Diamagnetism and the Landau bound combined

(a) A particle in the plane has H = Π² + V, where Π = p − A and ħ = 2m = 1. The field curl A is B = 8r² − 1, and V = r⁴ − r². Enclose its lowest energy E₀ over all angular momenta.
(b) As in (a), with V = r⁴ − 2r².
(c) As in (a), with V = r⁴ − 3r².

Bounds are rounded outwards (lower ones down, upper ones up). Gaps and percentages come from the rounded numbers as printed.

(a) As [Π₁, Π₂] = iB, Π² − B is a square. By the diamagnetic inequality also Π² ≥ div W − W² for any radial field W, with div W = W′ + W/r. Mixing them in shares θ and 1 − θ gives H ≥ U = V + θB + (1 − θ)(div W − W²).

θ = 1 has U = r⁴ + 7r² − 1, and so E₀ ≥ −1.

θ = 0 with W = 5r²/6 + 1/3 has
  U = r⁴ − r² + (−25r⁴/36 − 5r²/9 + 5r/2 − 1/9 + 1/(3r)) = 11r⁴/36 − 14r²/9 + 5r/2 − 1/9 + 1/(3r)
  r(U − 7/5) = 11r⁵/36 − 14r³/9 + 5r²/2 − 68r/45 + 1/3 = (r − 2/3)²[(r − 1)²(11r/36 + 3/4) + 29r²/108 + 2r/45] + r³/540 + 173r²/4860 ≥ 0
so E₀ ≥ 7/5 = 1.4.

θ = 1/3 with W = r²/4 + 2r has
  U = r⁴ − r² + (1/3)(8r² − 1) + (2/3)(−r⁴/16 − r³ − 4r² + 3r/4 + 4) = 23r⁴/24 − 2r³/3 − r² + r/2 + 7/3
  U − 33/16 = 23r⁴/24 − 2r³/3 − r² + r/2 + 13/48 = (r − 1)²(23r²/24 + 5r/4 + 7/72) + (4/9)(r − 5/8)² ≥ 0
so E₀ ≥ 33/16 > 2.06.

Upper bound. Take A azimuthal, of size 2r³ − r/2. Radial states see the potential 4r⁶ − r⁴ − 3r²/4. Take ψ = (1 + 3r²/2)φ with φ = e^(−2r²), so that ψ′/φ = −6r³ − r. Averaging over the normalized φ², ⟨rⁿ⁺²⟩/⟨rⁿ⟩ = (n + 2)/8, so ⟨r²⟩ = 1/4, ⟨r⁴⟩ = 1/8, ⟨r⁶⟩ = 3/32, ⟨r⁸⟩ = 3/32 and ⟨r¹⁰⟩ = 15/128. Then
  norm = ⟨9r⁴/4 + 3r² + 1⟩ = 9/32 + 3/4 + 1 = 65/32
  kinetic = ⟨36r⁶ + 12r⁴ + r²⟩ = 27/8 + 3/2 + 1/4 = 41/8
  potential = ⟨9r¹⁰ + 39r⁸/4 − 11r⁶/16 − 13r⁴/4 − 3r²/4⟩ = 135/128 + 117/128 − 33/512 − 13/32 − 3/16 = 671/512
and E₀ ≤ (41/8 + 671/512)/(65/32) = 659/208 < 3.17.

So 2.06 ≤ E₀ ≤ 3.17, a gap of 34% of ⟨Π²⟩ (3.23). Numerically (uncertified) E₀ ≈ 3.119. On the same scale the lower bounds −1.00, 1.40 and 2.06 miss it by 128%, 53% and 33%, and the upper by 1.6%.

(b) θ = 1 has U = r⁴ + 6r² − 1, and so E₀ ≥ −1.

θ = 0 with W = 2r²/3 + 1/15 has
  U = r⁴ − 2r² + (−4r⁴/9 − 4r²/45 + 2r − 1/225 + 1/(15r)) = 5r⁴/9 − 94r²/45 + 2r − 1/225 + 1/(15r)
  r(U − 1/2) = 5r⁵/9 − 94r³/45 + 2r² − 227r/450 + 1/15 = (r − 1)²[(361/360)(r − 4/19)² + 5r³/9 + 13r²/120] + r/150 + 1/45 ≥ 0
so E₀ ≥ 1/2 = 0.5.

θ = 1/2 with W = r²/3 + 7r/3 has
  U = r⁴ − 2r² + (1/2)(8r² − 1) + (1/2)(−r⁴/9 − 14r³/9 − 49r²/9 + r + 14/3) = 17r⁴/18 − 7r³/9 − 13r²/18 + r/2 + 11/6
  U − 26/15 = 17r⁴/18 − 7r³/9 − 13r²/18 + r/2 + 1/10 = r(r − 7/8)²(17r/18 + 7/8) + (11/128)(r − 1)² + r/512 + 9/640 ≥ 0
so E₀ ≥ 26/15 > 1.733.

Upper bound. Take A azimuthal, of size 2r³ − r/2. Radial states see the potential 4r⁶ − r⁴ − 7r²/4. Take ψ = (1 + 2r²)φ with φ = e^(−2r²), so that ψ′/φ = −8r³. Averaging over the normalized φ², ⟨rⁿ⁺²⟩/⟨rⁿ⟩ = (n + 2)/8, so ⟨r²⟩ = 1/4, ⟨r⁴⟩ = 1/8, ⟨r⁶⟩ = 3/32, ⟨r⁸⟩ = 3/32 and ⟨r¹⁰⟩ = 15/128. Then
  norm = ⟨4r⁴ + 4r² + 1⟩ = 1/2 + 1 + 1 = 5/2
  kinetic = ⟨64r⁶⟩ = 6
  potential = ⟨16r¹⁰ + 12r⁸ − 7r⁶ − 8r⁴ − 7r²/4⟩ = 15/8 + 9/8 − 21/32 − 1 − 7/16 = 29/32
and E₀ ≤ (6 + 29/32)/(5/2) = 221/80 < 2.763.

So 1.733 ≤ E₀ ≤ 2.763, a gap of 32% of ⟨Π²⟩ (3.24). Numerically (uncertified) E₀ ≈ 2.6949. On the same scale the lower bounds −1.000, 0.500 and 1.733 miss it by 114%, 68% and 30%, and the upper by 2.1%.

(c) θ = 1 has U = r⁴ + 5r² − 1, and so E₀ ≥ −1.

θ = 0 with W = 2r²/3 − r/3 has
  U = r⁴ − 3r² + (−4r⁴/9 + 4r³/9 − r²/9 + 2r − 2/3) = 5r⁴/9 + 4r³/9 − 28r²/9 + 2r − 2/3
  U + 7/8 = 5r⁴/9 + 4r³/9 − 28r²/9 + 2r + 5/24 = r(r − 7/6)²(5r/9 + 47/27) + (7/36)(r − 1)² + 19r/972 + 1/72 ≥ 0
so E₀ ≥ −7/8 = −0.875.

θ = 1/2 with W = 2r²/5 + 9r/5 has
  U = r⁴ − 3r² + (1/2)(8r² − 1) + (1/2)(−4r⁴/25 − 36r³/25 − 81r²/25 + 6r/5 + 18/5) = 23r⁴/25 − 18r³/25 − 31r²/50 + 3r/5 + 13/10
  U − 13/10 = 23r⁴/25 − 18r³/25 − 31r²/50 + 3r/5 = r(r − 1)²(23r/25 + 3/25) + r(r − 13/20)² + 23r/400 ≥ 0
so E₀ ≥ 13/10 = 1.3.

Upper bound. Take A azimuthal, of size 2r³ − r/2. Radial states see the potential 4r⁶ − r⁴ − 11r²/4. Take ψ = (1 + 2r²)φ with φ = e^(−2r²), so that ψ′/φ = −8r³. Averaging over the normalized φ², ⟨rⁿ⁺²⟩/⟨rⁿ⟩ = (n + 2)/8, so ⟨r²⟩ = 1/4, ⟨r⁴⟩ = 1/8, ⟨r⁶⟩ = 3/32, ⟨r⁸⟩ = 3/32 and ⟨r¹⁰⟩ = 15/128. Then
  norm = ⟨4r⁴ + 4r² + 1⟩ = 1/2 + 1 + 1 = 5/2
  kinetic = ⟨64r⁶⟩ = 6
  potential = ⟨16r¹⁰ + 12r⁸ − 11r⁶ − 12r⁴ − 11r²/4⟩ = 15/8 + 9/8 − 33/32 − 3/2 − 11/16 = −7/32
and E₀ ≤ (6 − 7/32)/(5/2) = 37/16 < 2.313.

So 1.300 ≤ E₀ ≤ 2.313, a gap of 31% of ⟨Π²⟩ (3.27). Numerically (uncertified) E₀ ≈ 2.2488. On the same scale the lower bounds −1.000, −0.875 and 1.300 miss it by 99%, 96% and 29%, and the upper by 2.0%.